Testing 13 moments of four fermion modes

The c are fermion operators, and n = c†c. Does any state have these means?
  (a) ⟨n₂⟩ = 0.1, ⟨n₃⟩ = 1, ⟨n₄⟩ = 0.6, ⟨n₁n₂⟩ = 0.1, ⟨n₁n₄⟩ = 0, ⟨n₂n₃⟩ = 0.1, ⟨n₂n₄⟩ = 0.1, ⟨n₃n₄⟩ = 0.6, ⟨c†₂c₃⟩ = −0.2, ⟨n₁c†₂c₄⟩ = −0.1, ⟨n₂c†₁c₄⟩ = −0.2, ⟨n₄c†₂c₃⟩ = −0.4, ⟨c†₁c†₃c₄c₂⟩ = 0.2
  (b) ⟨n₂⟩ = 0.8, ⟨n₃⟩ = 0.2, ⟨n₄⟩ = 0.5, ⟨n₁n₂⟩ = 0.6, ⟨n₁n₄⟩ = 0.2, ⟨n₂n₃⟩ = 0.1, ⟨n₂n₄⟩ = 0.2, ⟨n₃n₄⟩ = 0.1, ⟨c†₂c₃⟩ = 0, ⟨n₁c†₂c₄⟩ = −0.1, ⟨n₂c†₁c₄⟩ = 0.4, ⟨n₄c†₂c₃⟩ = 0, ⟨c†₁c†₃c₄c₂⟩ = −0.3
  (c) ⟨n₂⟩ = 0.8, ⟨n₃⟩ = 0.4, ⟨n₄⟩ = 0.5, ⟨n₁n₂⟩ = 0, ⟨n₁n₄⟩ = 0.1, ⟨n₂n₃⟩ = 0.4, ⟨n₂n₄⟩ = 0.1, ⟨n₃n₄⟩ = 0, ⟨c†₂c₃⟩ = 0, ⟨n₁c†₂c₄⟩ = −0.2, ⟨n₂c†₁c₄⟩ = 0, ⟨n₄c†₂c₃⟩ = −0.1, ⟨c†₁c†₃c₄c₂⟩ = 0.2
  (d) ⟨n₂⟩ = 0.5, ⟨n₃⟩ = 0.75, ⟨n₄⟩ = 0.8, ⟨n₁n₂⟩ = 0, ⟨n₁n₄⟩ = 0, ⟨n₂n₃⟩ = 0.05, ⟨n₂n₄⟩ = 0.25, ⟨n₃n₄⟩ = 0.45, ⟨c†₂c₃⟩ = 0.25, ⟨n₁c†₂c₄⟩ = 0.3, ⟨n₂c†₁c₄⟩ = 0.3, ⟨n₄c†₂c₃⟩ = 0.45, ⟨c†₁c†₃c₄c₂⟩ = −0.35

(a) For A = x₁·n₂c₄ + x₂·c†₃c₄c₂ + x₃·c†₄c₂c₁ + x₄·n₄c₁ with real x, every state has ⟨A†A + AA†⟩ = xᵀMx ≥ 0 (the T2 condition). Here Mᵢⱼ is the real part of ⟨Oᵢ†Oⱼ + OⱼOᵢ†⟩, for the operators O in A. The given means are real, so the adjoint of each operator has the same mean:
  M₁₁ = ⟨n₂⟩; M₁₂ = −⟨c†₂c₃⟩ + ⟨n₄c†₂c₃⟩; M₁₃ = 0; M₁₄ = −⟨n₂c†₁c₄⟩
  M₂₂ = ⟨n₃⟩ − ⟨n₂n₃⟩ + ⟨n₂n₄⟩ − ⟨n₃n₄⟩; M₂₃ = 0; M₂₄ = −⟨c†₁c†₃c₄c₂⟩
  M₃₃ = ⟨n₄⟩ + ⟨n₁n₂⟩ − ⟨n₁n₄⟩ − ⟨n₂n₄⟩; M₃₄ = ⟨n₁c†₂c₄⟩
  M₄₄ = ⟨n₄⟩
With the given numbers, M = [[0.1, −0.2, 0, 0.2], [−0.2, 0.4, 0, −0.2], [0, 0, 0.6, −0.1], [0.2, −0.2, −0.1, 0.6]]. No principal 2 × 2 minor is negative. Completing squares,
  10xᵀMx = (1/6)(6x₃ − x₄)² + (x₁ − 2x₂ + 2x₄)² + (1/66)(12x₂ + 11x₄)² − (24/11)x₂².

The squared forms are independent, so a negative coefficient makes xᵀMx negative for some x, and no state has these means. For example, A = 3n₂c₄ − n₄c₁ + c†₃c₄c₂ demands 9⟨n₂⟩ + ⟨n₃⟩ + ⟨n₄⟩ − 6⟨c†₂c₃⟩ − ⟨n₂n₃⟩ + ⟨n₂n₄⟩ − ⟨n₃n₄⟩ + 6⟨n₂c†₁c₄⟩ + 6⟨n₄c†₂c₃⟩ + 2⟨c†₁c†₃c₄c₂⟩ ≥ 0, but 9·0.1 + 1 + 0.6 − 6·(−0.2) − 0.1 + 0.1 − 0.6 + 6·(−0.2) + 6·(−0.4) + 2·0.2 = −0.1.

(b) With the given numbers, M = [[0.8, 0, 0, −0.4], [0, 0.2, 0, 0.3], [0, 0, 0.7, −0.1], [−0.4, 0.3, −0.1, 0.5]]. Completing squares,
  10xᵀMx = 2(2x₁ − x₄)² + (1/2)(2x₂ + 3x₄)² + (1/7)(7x₃ − x₄)² − (23/14)x₄².

No state has these means: A = n₂c₄ + 2n₄c₁ − 2c†₃c₄c₂ demands ⟨n₂⟩ + 4⟨n₃⟩ + 4⟨n₄⟩ + 4⟨c†₂c₃⟩ − 4⟨n₂n₃⟩ + 4⟨n₂n₄⟩ − 4⟨n₃n₄⟩ − 4⟨n₂c†₁c₄⟩ − 4⟨n₄c†₂c₃⟩ + 8⟨c†₁c†₃c₄c₂⟩ ≥ 0, but 0.8 + 4·0.2 + 4·0.5 − 4·0.1 + 4·0.2 − 4·0.1 − 4·0.4 + 8·(−0.3) = −0.4.

(c) With the given numbers, M = [[0.8, −0.1, 0, 0], [−0.1, 0.1, 0, −0.2], [0, 0, 0.3, −0.2], [0, −0.2, −0.2, 0.5]]. Completing squares,
  10xᵀMx = (1/3)(3x₃ − 2x₄)² + (1/8)(8x₁ − x₂)² + (1/56)(7x₂ − 16x₄)² − (19/21)x₄².

No state has these means: A = 2n₄c₁ + 4c†₃c₄c₂ + c†₄c₂c₁ demands 16⟨n₃⟩ + 5⟨n₄⟩ + ⟨n₁n₂⟩ − ⟨n₁n₄⟩ − 16⟨n₂n₃⟩ + 15⟨n₂n₄⟩ − 16⟨n₃n₄⟩ + 4⟨n₁c†₂c₄⟩ − 16⟨c†₁c†₃c₄c₂⟩ ≥ 0, but 16·0.4 + 5·0.5 − 0.1 − 16·0.4 + 15·0.1 + 4·(−0.2) − 16·0.2 = −0.1.

(d) With the given numbers, M = [[0.5, 0.2, 0, −0.3], [0.2, 0.5, 0, 0.35], [0, 0, 0.55, 0.3], [−0.3, 0.35, 0.3, 0.8]]. Completing squares,
  20xᵀMx = (1/11)(11x₃ + 6x₄)² + (2/5)(5x₁ + 2x₂ − 3x₄)² + (1/210)(42x₂ + 47x₄)² − (643/462)x₄².

No state has these means: A = 2n₂c₄ + 2n₄c₁ − 2c†₃c₄c₂ − c†₄c₂c₁ demands 4⟨n₂⟩ + 4⟨n₃⟩ + 5⟨n₄⟩ + 8⟨c†₂c₃⟩ + ⟨n₁n₂⟩ − ⟨n₁n₄⟩ − 4⟨n₂n₃⟩ + 3⟨n₂n₄⟩ − 4⟨n₃n₄⟩ − 4⟨n₁c†₂c₄⟩ − 8⟨n₂c†₁c₄⟩ − 8⟨n₄c†₂c₃⟩ + 8⟨c†₁c†₃c₄c₂⟩ ≥ 0, but 4·0.5 + 4·0.75 + 5·0.8 + 8·0.25 − 4·0.05 + 3·0.25 − 4·0.45 − 4·0.3 − 8·0.3 − 8·0.45 + 8·(−0.35) = −0.25.